LiHe⁴⁺ at a bond length of 1: from a local energy fitted at a few configurations to a proof

An electron moves around two fixed nuclei on the z axis: A, of charge 3, at z = −0.5, and B, of charge 2, at z = 0.5. Its distances are a from A and b from B. E is the ground-state energy. In atomic units, without the constant Coulomb energy between A and B,
  H = −∇²/2 + V, with V = −3/a − 2/b.
A large variational calculation gives E ≈ −6.65097 (computed), and the continuum starts at 0. The task is to prove a lower bound without a basis set.

The configurations are |a − b| ≤ 1 ≤ a + b. Let c = (a² + b² − 1)/(2ab), the cosine of the angle between the directions to A and B. The lowest state is unique and has no nodes, so it is a function of a and b. With Δ = ∇²,
  |∇a|² = 1, |∇b|² = 1, ∇a·∇b = c, Δa = 2/a, Δb = 2/b.

The local energy of φ = exp(−S) is
  W = Hφ/φ = V + ΔS/2 − |∇S|²/2.
For any state ψ of this form, integration by parts gives ⟨ψ|H − W|ψ⟩ = ∫|∇ψ − ψ∇φ/φ|²/2 ≥ 0, so E ≥ inf W (Barta's inequality). Here S must be finite inside the region. It may have cusps, but no kink across a surface, which would add a delta function to W. It is easy to choose the coefficients that maximize the lowest W on a sample of configurations, but that proves nothing, since the optimum tends to push W down wherever it is not sampled. So minimize W numerically to find a counterexample, a simple configuration where W is lower, add it to the sample, and optimize again. The coefficients are rounded one at a time, optimizing the rest again. Rounding can lower W a little. The final bound is a round number just below inf W, and its gap to E comes from the printed numbers. Where W can diverge, the constraint is that its leading coefficient is not negative. Limits are for ε → 0⁺.

Take S = αa + βb + γ(a − b)² + δ(a − b)³ + η ln(a + b), for which
  ∂S/∂a = α + 2γ(a − b) + 3δ(a − b)² + η/(a + b),
  ∂S/∂b = β − 2γ(a − b) − 3δ(a − b)² + η/(a + b),
  ΔS = 2α/a + 4γ(a − b)/a + 6δ(a − b)²/a + 2β/b − 4γ(a − b)/b − 6δ(a − b)²/b + 4γ + 12δ(a − b) − 4γc − 12δc(a − b) + 2η/(a(a + b)) + 2η/(b(a + b)) − 2η/(a + b)² − 2ηc/(a + b)².
The last three terms of S were picked by scanning about 25 simple ones, with constants sized from the variational wave function. That scan already optimized S over all configurations, and proved E ≥ −6.702 with
  S = 2.543a + 0.9685b − 0.461(a − b)² − 0.115(a − b)³ − 0.12 ln(a + b).
Here the coefficients are found again from a sample, and the known optimum's gap to E sets how finely to round, and when to stop.

Begin with a sample of typical configurations, drawn at random from the variational wave function and moved to the nearest points of a coarse grid:
  a = 0.5, b = 1.3 (on the side of A): W ≈ −7.538 + 2α + 0.7692β − 1.415γ + 1.034δ + 1.007η − (0.7071α + 0.5113β − 0.3133γ + 0.376δ + 0.6769η)² − (0.4884β + 0.7815γ − 0.9378δ + 0.2714η)²
  a = 0.45, b = 1.35 (on the side of A): W ≈ −8.148 + 2.222α + 0.7407β − 2.354γ + 2.756δ + 1.077η − (0.7071α + 0.5965β − 0.199γ + 0.2687δ + 0.7242η)² − (0.3797β + 0.6834γ − 0.9226δ + 0.2109η)²
  a = 0.3, b = 1.1 (on the side of A): W ≈ −11.818 + 3.3333α + 0.90909β − 2.7879γ + 2.0364δ + 2.2882η − (0.70711α + 0.32141β − 0.61711γ + 0.74053δ + 0.73466η)² − (0.62984β + 1.0077γ − 1.2093δ + 0.44988η)²
  a = 0.9, b = 0.5 (on the side of B): W ≈ −7.33 + 1.11α + 2β + 1.16γ + 1.81δ + 1.68η − (0.707α + 0.0471β + 0.528γ + 0.317δ + 0.539η)² − (0.706β − 0.564γ − 0.339δ + 0.504η)²
  a = 0.7, b = 1.5 (on the side of A): W ≈ −5.619 + 1.4286α + 0.66667β − 0.87619γ + 0.64δ + 0.57458η − (0.70711α + 0.58589β − 0.19395γ + 0.23274δ + 0.58773η)² − (0.3959β + 0.63344γ − 0.76012δ + 0.17995η)²
  a = 0.34, b = 0.74 (on the side of A): W ≈ −11.526 + 2.9412α + 1.3514β + 2.0668γ − 3.2432δ + 3.6911η − (0.70711α − 0.47328β − 0.94431γ + 0.56658δ + 0.21651η)² − (0.52536β + 0.42029γ − 0.25217δ + 0.48645η)²

Round 1. The best coefficients for the sample are about η = −1.9, δ = 0.01, γ = 0.41, β = 1.534 and α = 3.55, and the lowest W in it is then −6.196. That is above the computed E, so W must be lower somewhere else.
A counterexample is a = 1 + ε, b = ε (at B), where
  εW → β − 2γ − 3δ + η − 2.
With these coefficients that is −3.2, so W → −∞. Add it to the sample.

Round 2. The best coefficients for the sample are about η = −1.9, δ = −0.55, γ = −0.282, β = 1.686 and α = 3.433, and the lowest W in it is then −6.339. That is above the computed E, so W must be lower somewhere else.
A counterexample is a = ε, b = 1 + ε (at A), where
  εW → α − 2γ + 3δ + η − 3.
With these coefficients that is −2.6, so W → −∞. Add it to the sample.

Round 3. The best coefficients for the sample are about η = −0.103, δ = −0.109, γ = −0.433, β = 0.913 and α = 2.564, and the lowest W in it is then −6.659.
A counterexample is a = 0.98, b = 0.02 (between A and B, on the side of B), where
  W ≈ −103.06 + 1.0204α + 50β − 90.041γ − 123.9δ + 51.02η − (0.70711α − 0.70711β + 2.7153γ + 3.91δ)².
With these coefficients that is −7.75. Add it to the sample.

Round 4. The best coefficients for the sample are about η = −0.099, δ = −0.112, γ = −0.439, β = 0.915 and α = 2.558, and the lowest W in it is then −6.661.
A counterexample is a = 0.9, b = 0.1 (between A and B, on the side of B), where
  W ≈ −23.333 + 1.1111α + 10β − 10.222γ − 7.4667δ + 11.111η − (0.70711α − 0.70711β + 2.2627γ + 2.7153δ)².
With these coefficients that is −7.136. Add it to the sample.

Round 5. The best coefficients for the sample are about η = −0.086, δ = −0.123, γ = −0.461, β = 0.924 and α = 2.535, and the lowest W in it is then −6.670.
A counterexample is a = 0.1, b = 1.1 (on the axis, on the side of A), where
  W ≈ −31.818 + 10α + 0.90909β − 18.182γ + 27.273δ + 7.702η − (0.70711α + 0.70711β + 1.1785η)².
With these coefficients that is −6.760. Add it to the sample.

Round 6. The best coefficients for the sample are about η = −0.082, δ = −0.12, γ = −0.4595, β = 0.921 and α = 2.538, and the lowest W in it is then −6.674.
A counterexample is a = 1, b = 0.3 (on the side of B), where
  W ≈ −9.6667 + α + 3.3333β − 1.5667γ + 0.14δ + 2.6529η − (0.70711α + 0.10607β + 0.84146γ + 0.88353δ + 0.62552η)² − (0.69911β − 0.97875γ − 1.0277δ + 0.53777η)².
With these coefficients that is −6.767. Add it to the sample.

Round 7. The best coefficients for the sample are about η = −0.114, δ = −0.113, γ = −0.462, β = 0.97 and α = 2.529, and the lowest W in it is then −6.681.
A counterexample is a = 0.25, b = 0.75 (between A and B, on the side of A), where
  W ≈ −14.667 + 4α + 1.3333β + 1.3333γ − 4δ + 5.3333η − (0.70711α − 0.70711β − 1.4142γ + 1.0607δ)².
With these coefficients that is −6.705. Add it to the sample.

Round 8. The best coefficients for the sample are about η = −0.1, δ = −0.119, γ = −0.47, β = 0.96 and α = 2.524, and the lowest W in it is then −6.683.
A counterexample is a = 0.5, b = 1 (on the side of A), where
  W ≈ −8 + 2α + β + 0.5γ − 1.5δ + 1.444η − (0.7071α + 0.1768β − 0.5303γ + 0.3977δ + 0.5893η)² − (0.6847β + 0.6847γ − 0.5135δ + 0.4564η)².
With these coefficients that is −6.715. Add it to the sample.

Round 9. The best coefficients for the sample are about η = −0.139, δ = −0.118, γ = −0.461, β = 0.979 and α = 2.571, and the lowest W in it is then −6.696.
A counterexample is a = 0.85, b = 0.15 (between A and B, on the side of B), where
  W ≈ −16.863 + 1.1765α + 6.6667β − 3.6863γ + 0.32941δ + 7.8431η − (0.70711α − 0.70711β + 1.9799γ + 2.0789δ)².
With these coefficients that is −6.742. Add it to the sample.

Round 10. The best coefficients for the sample are about η = −0.133, δ = −0.11, γ = −0.4555, β = 0.985 and α = 2.552, and the lowest W in it is then −6.697.
A counterexample is a = 0.88, b = 0.12 (between A and B, on the side of B), where
  W ≈ −20.076 + 1.1364α + 8.3333β − 6.9394γ − 3.3509δ + 9.4697η − (0.70711α − 0.70711β + 2.1496γ + 2.4505δ)².
With these coefficients that is −6.717. Add it to the sample.

Round 11. The best coefficients for the sample are about η = −0.137, δ = −0.114, γ = −0.46, β = 0.987 and α = 2.559, and the lowest W in it is then −6.698.
A counterexample is a = 0.5, b = 1.5 (on the axis, on the side of A), where
  W = −α²/2 − αβ − αη − β²/2 − βη − η²/2 + 2α + 2β/3 − 8γ/3 + 4δ + 5η/6 − 22/3.
With these coefficients that is −6.711. Add it to the sample.

Round 12. The best coefficients for the sample are about η = −0.129, δ = −0.11, γ = −0.457, β = 0.9845 and α = 2.545, and the lowest W in it is then −6.698.
A counterexample is a = 0.4, b = 1.4 (on the axis, on the side of A), where
  W ≈ −8.9286 + 2.5α + 0.71429β − 3.5714γ + 5.3571δ + 1.1684η − (0.70711α + 0.70711β + 0.78567η)².
With these coefficients that is −6.704. Add it to the sample.

Round 13. The best coefficients for the sample are about η = −0.124, δ = −0.11, γ = −0.4563, β = 0.978 and α = 2.542, and the lowest W in it is then −6.699.
No configuration is much lower now. With S = 2.542a + 0.978b − 0.4563(a − b)² − 0.11(a − b)³ − 0.124 ln(a + b), the inequality W ≥ −6.704, with its denominators cleared, was verified rigorously for all configurations by Bernstein subdivision. That proves E ≥ −6.704, which leaves a gap of 0.053 to the computed E. This bound is worse than the −6.702 that the scan had already proved. Without rounding, the lowest W in the sample could reach −6.698 (computed). So no coefficients can give more than about that, and the rest of the gap needs more terms.